N-representability conditions beyond T1 and T2: three empty orbitals and two lone pairs of the molecule [NH]=[Ca] with its N–Ca bond stretched to 3.95 Å

The molecule CaHN (SMILES [NH]=[Ca]), with its N–Ca bond stretched from 2.01 to 3.95 Å. It lies in the xy plane. We keep 4 electrons in 5 localized RHF/def2-SVP orbitals, and freeze the other 24. Filled in the mean field: 1 = pz(N), 2 = s(Ca). Empty: 3 = p(Ca), 4 = pz(Ca), 5 = p(N).

H = Σ h_pq E_pq + ½ Σ (pq|rs)(E_pq E_rs − δ_qr E_ps), where E_pq = a_p†a_q + b_p†b_q, and a and b annihilate up and down electrons. Our bounds are for this finite model, defined by these rounded integrals, with h_pq = h_qp, (pq|rs) = (qp|rs) = (rs|pq) and all others zero. All energies are in millihartree.
h11 = −1375, h22 = −689, h33 = −554, h44 = −550, h55 = −1382, h14 = 15, h23 = 29, h25 = −116, h35 = 8
(11|11) = 669, (11|22) = 140, (11|33) = 127, (11|44) = 126, (11|55) = 620, (22|22) = 213, (22|33) = 217, (22|44) = 217, (22|55) = 146, (33|33) = 242, (33|44) = 213, (33|55) = 131, (44|44) = 243, (44|55) = 129, (55|55) = 711
(12|12) = 1, (14|14) = 1, (15|15) = 34, (23|23) = 50, (24|24) = 49, (25|25) = 12, (34|34) = 15, (35|35) = 1, (45|45) = 1
(11|14) = −17, (11|23) = −13, (11|25) = 65, (11|35) = 3, (22|14) = 1, (22|23) = −3, (22|25) = −10, (22|35) = 1, (33|14) = 2, (33|23) = 1, (33|25) = −13, (44|14) = 2, (44|25) = −14, (55|14) = −15, (55|23) = −14, (55|25) = 76, (55|35) = 4
(12|15) = 5, (12|24) = 1, (13|24) = −1, (14|25) = −2, (15|24) = 1, (15|45) = −1, (23|25) = −2, (23|35) = −8, (24|45) = −8

We want a narrow window on the energy E of the lowest singlet. What should we reach for if even the three-index conditions T1 and T2 aren't enough? The variational 2-RDM (two-electron reduced density matrix) lower bound, or bootstrap, is a semidefinite program. Its unknowns are the one- and two-body moments (expectation values), and it minimizes ⟨H⟩ under conditions that the true state meets. The moments that it finds, the minimizer, need not be those of any state. They can be taken real, and averaged over spin rotations and the changes of orbitals' signs that leave H unchanged. We start with the sum rules ⟨N⟩ = 4, ⟨E_pq N⟩ = 4⟨E_pq⟩ and ⟨S²⟩ = 0, and with ⟨O†O⟩ ≥ 0 for every O that removes two electrons (the P condition), adds two (Q) or moves one (G). Once we have added the three-index conditions, we set a target for the gap. At each step we try several further conditions, and keep the cheapest that meets the target, or else the cheapest that gains at least nine tenths as much as the best.

For orbital 1, say, α1 = a1†a1, β1 = b1†b1, α1′ = 1 − α1, n1 = E11, m1 = 2 − n1, S1 is its spin, and z1 and d1 project on zero and double occupation. A configuration lists the number of electrons in each orbital. The upper bound comes from a trial state, here the lowest singlet eigenvector, at −2729.405. Its main configurations, with their weights rounded down, are 22000 60.7%, 02002 26.5%, 11011 6.5%, 20200 1.9%, 20020 1.7%, 00202 0.87%. Numbers are computed in floating point unless they are called proved. Proved bounds are rounded outwards. Unproved energies and gains can be off by 1 in their last digit, as we round them so that they add up. Working uses the printed numbers, an expectation value given without working uses the unrounded moments, and a 0 may be a small number rounded.

P, Q and G give −2736.414, which leaves a gap of 7.009. We show a few of the moments, rounded, in units of 10⁻⁴. We mostly pick ones that differ a lot from the trial state's, or that a test below depends on.
moment | meaning | trial state | minimizer
d5 | p(N) doubly occupied | 2838 | 1540
m2 | holes in s(Ca) | 1779 | 4040
z1 | pz(N) empty | 2856 | 1706
m1m2 | holes in pz(N) times holes in s(Ca) | 1384 | 3582
S2·S5 | spin correlation of s(Ca) and p(N) | −360 | −2104
E41 | an electron from pz(N) to pz(Ca) | 741 | 1492
E52 | an electron from s(Ca) to p(N) | 279 | 1217
Against the trial state, the minimizer changes the terms of H that move no electrons by −1.40. Among the others, it saves most on moving an electron from s(Ca) to p(N) (−17.42).

Erdahl's T1 condition is ⟨O†O + OO†⟩ ≥ 0 for any sum O of products of three annihilators. The three-body terms cancel. T2 is like T1, but for products of a creator followed by two annihilators. The negative eigenvalues of the whole T1 matrix, over spin orbitals, add up to −3386 in those units, with most weight on products of the orbitals 155 (25%), 224 (14%), 223 (10%) and 125 (8%). Those of T2 add up to −15147, led by 2†15 (13%), 5†24 (8%), 4†14 (4%) and 5†23 (4%).

To find the numbered tests, we scan thousands of simple inequalities at the minimizer, and pick a few that it breaks, favouring short ones with a large estimated gain.

(1) X = n5 − m1, the electrons in pz(N) and p(N) less 2, takes integer values, so X² ≥ X.
⟨X⟩ = ⟨n5 − m1⟩ = 6867 − 5984 = 883
⟨X²⟩ = ⟨m1 + n5 + 2 z1 + 2 d5 − 2 m1n5⟩ = 5984 + 6867 + 2(1706) + 2(1540) − 2(9423) = 497
⟨½X(X − 1)⟩ = ½(497) − ½(883) = −193, which is impossible. The trial state gives 59.

(2) This tests the amplitude for moving an electron from s(Ca) to p(N) with the T2 operators u = b2†a1a5 and v = b2†a1a2, writing (u,v) for ⟨u†v + vu†⟩.
(u,u) = ⟨α1β2′α5 + α1′β2α5′⟩ = ⟨α1′ − α1′β2′ − α1′α5 + β2′α5⟩ = 2992 − 1112 − 2364 + 343 = −141, which is already impossible
(v,v) = ⟨α1α2β2′ + α1′α2′β2⟩ = ⟨β2′ + α1′α2′ − α1′β2′ − α2′β2′⟩ = 2020 + 678 − 1112 − 475 = 1111
(u,v) = ⟨−a5†a2α1′ + a5†a2β2′⟩ = −142 + (−344) = −486
For O = 3u + v, (O,O) = 9(−141) + 1111 + 6(−486) = −3074, which is impossible. The trial state gives 106.

T2′ extends T2 by letting each of its two squares add its own single annihilators, on any of the same orbitals, to O.
Adding all of T1, which costs 875, leaves 2.829. Adding all of T2′ as well, which costs 10455, leaves 0.543.

Step 1. Together they give −2729.948, which leaves a gap of 0.543. We set a target of 0.02.
moment | meaning | trial state | minimizer
S1·S3 | spin correlation of pz(N) and p(Ca) | 0 | −487
S1·S5 | spin correlation of pz(N) and p(N) | 163 | −1753
S3·S5 | spin correlation of p(Ca) and p(N) | −9 | −432
E52 | an electron from s(Ca) to p(N) | 279 | 810
E53 | an electron from p(Ca) to p(N) | −268 | −748
Against the trial state, the minimizer changes the terms of H that move no electrons by −7.88. Among the others, it saves most on moving an electron from s(Ca) to p(N) (−6.94).

We can ask that a few orbitals have a positive reduced density matrix, with only the electron numbers and spins that the other orbitals can complete. Its higher moments are new unknowns, shared with any other condition on those orbitals.
A condition's cost is its number of Lagrange multipliers: one for an equation or inequality, and r(r + 1)/2 for each spin block with r rows, which makes 1000 for P, Q and G. Its least eigenvalue is that of its matrix at the current minimizer, in the moments' units, with a row for each distinct product of operators. Its gain is the rise in the bound when we add it and solve again. A density matrix has a row for each allowed state. Higher moments are chosen to make the least eigenvalue as large as possible, even where kept conditions share them.
To search for good orbitals for a type and size of condition, we find its least eigenvalue on up to 20 sets, and try those where it is lowest.
condition | cost | least eigenvalue | gain
density matrix of {1,2,5} | 91 | −1.7 | 0.197
density matrix of {1,2,4,5} | 475 | −1.8 | 0.338
density matrix of {1,3,4,5} | 475 | −6.5 | 0.072
density matrix of {2,3,4,5} | 475 | −1.3 | 0.396
density matrices of all triples | 910 | −1.7 | 0.260
We keep the density matrix of {2,3,4,5}, and the gap falls to 0.147.

Step 2. The unit is now 10⁻⁵.
moment | meaning | trial state | minimizer
m1 | holes in pz(N) | 64050 | 78377
S1·S3 | spin correlation of pz(N) and p(Ca) | 0 | −3898
S1·S5 | spin correlation of pz(N) and p(N) | 1625 | −21375
E52 | an electron from s(Ca) to p(N) | 2792 | 4951
E53 | an electron from p(Ca) to p(N) | −2684 | −6957

The Brillouin conditions are ⟨[H, E_pq]⟩ = 0, which holds in any eigenstate.
condition | cost | least eigenvalue | gain
Brillouin conditions | 10 | – | 0.013
density matrix of {1,2,5} | 91 | −3.3 | 0.017
density matrix of {1,2,3,5} | 475 | −2.9 | 0.028
density matrix of {1,2,4,5} | 475 | −9.9 | 0.130
density matrix of {1,3,4,5} | 475 | −46 | 0.048
We keep the density matrix of {1,2,4,5}, and the gap falls to 0.017.

These two additions cost 950, and meet the target. Leaving out each addition in turn would lose 0.188 and 0.130. With our additions but without T2′, the gap would be 0.024.

For the conditions that we kept, the Lagrange multipliers write H as a constant plus terms with nonnegative expectation values (a sum-of-squares certificate, too long to print). Rounding them and the trial state, checking in exact arithmetic and rounding the result outwards proves −2729.423 ≤ E ≤ −2729.405.
Evaluating the certificate in the trial state shows where the remaining gap is, rounded so as to add up: 0.002 in P, 0.002 in all of T1, 0.006 in all of T2′, 0.001 in the density matrix of {2,3,4,5} and 0.006 in the density matrix of {1,2,4,5}. The other conditions have under 0.001 each.